An image state above a dielectric film

A film of thickness d = 5 and permittivity 2 lies on a metal, so v = (1/12)/z + (2/9)Σ (−1/3)ⁿ⁻¹/(z + 5n) over n ≥ 1. In atomic units H = −½ d²/dz² + V on the continuum z > 0, with a hard wall at 0 and V = −v. Enclose E, the lowest level.

Bounds are rounded outwards (lower ones down, upper ones up), and coefficients so as to raise the parabola. Gaps and percentages come from the printed numbers.

Near 0, v ≈ (1/12)/z + 0.03836, and far out v ≈ 0.25/z − 0.625/z². Since V ≥ −0.25/z, the Coulomb level with no nodes, n = 1, gives E ≥ −0.25²/(2·1²) = −1/32. V is concave in z², so it lies below the parabola −0.02314 + 0.00004094z² that touches at z = 13. Its frequency is ω = √0.00008188, so E ≤ −0.02314 + 1.5ω ≤ −0.00956.

The positive function ψ = z (z + 5)^(0.455) exp(−(523/3000)z) has
  Hψ/ψ = V − 273529/18000000 + (1/12)/z + (102193/600000)/(z + 5) + 0.1239875/(z + 5)².
Interval arithmetic shows that this exceeds −0.0153 everywhere, so by Barta's theorem E does too.
Some values, each from the unrounded v:
z | z·v | V | parabola | Hψ/ψ
0.3 | 0.0941 | −0.314 | −0.0231 | −0.0147
1 | 0.115 | −0.115 | −0.0231 | −0.0149
3 | 0.153 | −0.0509 | −0.0228 | −0.0151
5 | 0.175 | −0.0349 | −0.0221 | −0.0152
8 | 0.194 | −0.0242 | −0.0205 | −0.0152
10 | 0.202 | −0.0202 | −0.0190 | −0.0152
20 | 0.223 | −0.0111 | −0.00676 | −0.0152
30 | 0.231 | −0.00770 | 0.0137 | −0.0151
50 | 0.238 | −0.00476 | 0.0792 | −0.0152

Temple's E ≥ ⟨H⟩ − variance/(ρ − ⟨H⟩) needs a floor ρ under all but one level. Counting nodes in a staircase below V gives ρ = −0.0054. The trial φ = z (1 + (7/60)z)exp(−0.2z) has Hφ = z (61/3600 − (7/3000)z)exp(−0.2z) + (V + (1/12)/z)φ, so ⟨H⟩ ≈ 0.01020258 − 0.02536014 = −0.01515756, the first term being kinetic, with variance 3.16e-7. Subtracting 3.16e-7/0.00976 gives E ≥ −0.01519.

Lehmann's and Ritz's bounds from z (1 + (α − 1/12)z)exp(−αz), with a geometric sequence of α chosen afresh in each row. The moments (uncertified) are Ritz's, and the variance is that of the mixture with the highest Temple bound. Gaps are relative to the binding at the best upper bound.
functions | first α | ratio | ⟨z⟩ | ⟨v⟩ | variance | lower | upper | gap/binding | seconds, given the α
1 | 0.2 | – | 10.0 | 0.0254 | 3.2e-7 | −0.015190 | −0.015157 | 0.0022 | 0.01
2 | 0.17 | 1.5 | 10.3 | 0.0251 | 4.5e-8 | −0.0151681 | −0.0151644 | 2.4e-4 | 0.01
3 | 0.2 | 1.2 | 10.2 | 0.0251 | 7.7e-9 | −0.01516671 | −0.01516622 | 3.2e-5 | 0.01
5 | 0.2 | 1.2 | 10.2 | 0.0251 | 2.0e-9 | −0.015166529 | −0.015166490 | 2.6e-6 | 0.02
8 | 0.1 | 1.3 | 10.2 | 0.0251 | 6.6e-13 | −0.015166517007 | −0.015166516955 | 3.4e-9 | 0.02

So −0.015166517007 ≤ E ≤ −0.015166516955. Half of the variance comes from z < 3.5 with one function, and from z < 67 with 8. Relative to the binding energy, the earlier lower bounds fall short of the best upper one by 106% (Coulomb) and 0.88% (Barta). The state is bound by about 413 meV, 0.54 nm above the wall on average.

Some low levels:
level | parabola | lower | upper
1 | −0.00956 | −0.015167 | −0.015166
2 | −0.00231 | −0.005201 | −0.005200
3 | −0.000991 | −0.002618 | −0.002617
4 | −0.000543 | −0.001574 | −0.001573
The first two levels' upper bounds give binding energies in the ratio 2.9, against 4 for 1/z.